The Ising ferromagnet in a field on the square-centred square–octagon lattice, from its Lee–Yang zeros

The infinite square-centred square–octagon lattice has sites A to E in each cell (r₁,r₂). The bonds are A–B, A–C, A–D, A–E(0,−1), B–C, B–D(−1,0), B–E, C–D, C–E, D–E and their translates, where a bare letter means cell 0. Relative to all spins up, each bond of unlike spins has weight u = e^(−2βJ) = 2/3, and each down spin z = e^(−2βh) = 1/2. Bound p = lim (ln Z)/N per site.

Bounds are rounded outwards (lower ones down, upper ones up), and the table's gaps come from the printed numbers.

By Lee and Yang all zeros lie at z = e^(iθ), so p is the mean of g(x) = ½ ln(1/4 + (1/2)x) over x = 2 − 2cos θ in [0, 4], and g's derivatives alternate in sign. The cluster expansion p = Σ bₖzᵏ gives cₖ = ⟨cos kθ⟩ = −k bₖ, and then ⟨x⟩ = 2 − 2c₁, ⟨x²⟩ = 6 − 8c₁ + 2c₂, and so on.

A cell has five sites of coordination 4, ten bonds, four triangles and five four-rings. Expanding the density of down spins on Weitz's tree of self-avoiding walks gives:
b₁ = u⁴, so c₁ = −16/81
b₂ = 2u⁶ − (5/2)u⁸, so c₂ ≈ −0.1561
b₃ = (4/5)u⁶ + (18/5)u⁸ − (68/5)u¹⁰ + (143/15)u¹², so c₃ ≈ −0.1450
b₄ = (4/5)u⁶ + (9/5)u⁸ + 2u¹⁰ − (249/5)u¹² + (442/5)u¹⁴ − (869/20)u¹⁶, so c₄ ≈ −0.1119
b₅ = (1/5)u⁴ + (12/5)u⁸ − 15u¹² − (652/5)u¹⁴ + (2518/5)u¹⁶ − 580u¹⁸ + (1097/5)u²⁰, so c₅ ≈ −0.05543
b₆ = (4/5)u⁶ − (9/5)u⁸ + (56/5)u¹⁰ − (142/5)u¹² − (348/5)u¹⁴ − (871/5)u¹⁶ + (31744/15)u¹⁸ − (22626/5)u²⁰ + (19278/5)u²² − (7109/6)u²⁴, so c₆ ≈ 0.07349
The next cₖ are about 0.0548, 0.0381, 0.0447, 0.0383, 0.00114.

For k = 0, 1, …, the moments mₖ = ⟨xᵏ⟩ begin 1, 194/81, 47686/6561, then about 24.3430, 85.4793, 308.427. The means of (4 − x)xᵏ begin 130/81, 15170/6561, 2513380/531441, then about 11.8928, 33.4907. These means, and the rules and series below, use the unrounded cₖ.

A Gauss, Radau or Lobatto rule replaces the spectrum by a few weighted nodes with the same moments up to order K, fixing none, one or both ends of x's range as nodes. The others are the roots of a polynomial that is orthogonal under the weight which vanishes at those ends. The rule integrates a Hermite interpolant of g, whose remainder has one sign, so rules with a node at 0 give lower bounds and the others upper bounds.
K = 1: Lobatto gives (65/162) g(0) + (97/162) g(4) ≈ −0.2781 + 0.2428, so p ≥ −0.036.
   Gauss gives g(194/81), so p ≤ 0.185.
K = 2: Radau gives 0.21075 g(0) + 0.78925 g(3.0346) ≈ −0.1461 + 0.2247, so p ≥ 0.078.
   Radau gives (338/539) g(1.441) + (201/539) g(4) ≈ −0.009 + 0.151, so p ≤ 0.142.
K = 3: Lobatto gives 0.1186 g(0) + 0.57834 g(2.045) + 0.30303 g(4) ≈ −0.0822 + 0.0697 + 0.1229, so p ≥ 0.110.
   Gauss, from the roots of 146529x² − 663444x + 524002, gives 0.44729 g(1.0193) + 0.5527 g(3.508) ≈ −0.061 + 0.192, so p ≤ 0.131.
K = 4: Radau, from the roots of x² − 5.07518x + 5.23738, gives 0.06685 g(0) + 0.454210 g(1.44124) + 0.47894 g(3.6339) ≈ −0.04634 − 0.00677 + 0.17387, so p ≥ 0.1207.
   Radau, from the roots of x² − 3.63236x + 2.28619, gives 0.34545 g(0.81004) + 0.427074 g(2.8223) + 0.227473 g(4) ≈ −0.07308 + 0.10837 + 0.09223, so p ≤ 0.1276.

Gaps are relative to the last row's midpoint, p ≈ 0.126, and K = 9 is skipped.
K | p ≥ | p ≤ | gap/p
5 | 0.1243 | 0.1267 | 1.9%
6 | 0.12549 | 0.12630 | 0.64%
7 | 0.12589 | 0.12619 | 0.24%
8 | 0.12604 | 0.12615 | 0.087%
10 | 0.126117 | 0.126132 | 0.012%
11 | 0.1261245 | 0.1261297 | 0.0041%
These rules and 11 exact moments took 1 s. Up to K = 1 the lower rules don't beat the trivial p ≥ 0. The cluster expansion begins 8/81 + 128/6561 + 9632/1594323 + 75296/43046721 ≈ 0.1261. Over a range of z, K = 8 gives:
z | p ≥ | p ≤
1/10 | 0.020584 | 0.020585
1/4 | 0.055131 | 0.055132
1/2 | 0.12604 | 0.12615
3/4 | 0.2180 | 0.2201
9/10 | 0.2805 | 0.2880

The magnetization is M = ⟨(3/4)/(1/4 + (1/2)x)⟩. That function's derivatives have the opposite signs, so the K = 11 rules swap sides and give 0.67436 ≤ M ≤ 0.67448. Using only |cₖ| ≤ 1 beyond order 11 would leave a gap of 7.6×10⁻⁵ in p, 15 times the one in the row K = 11.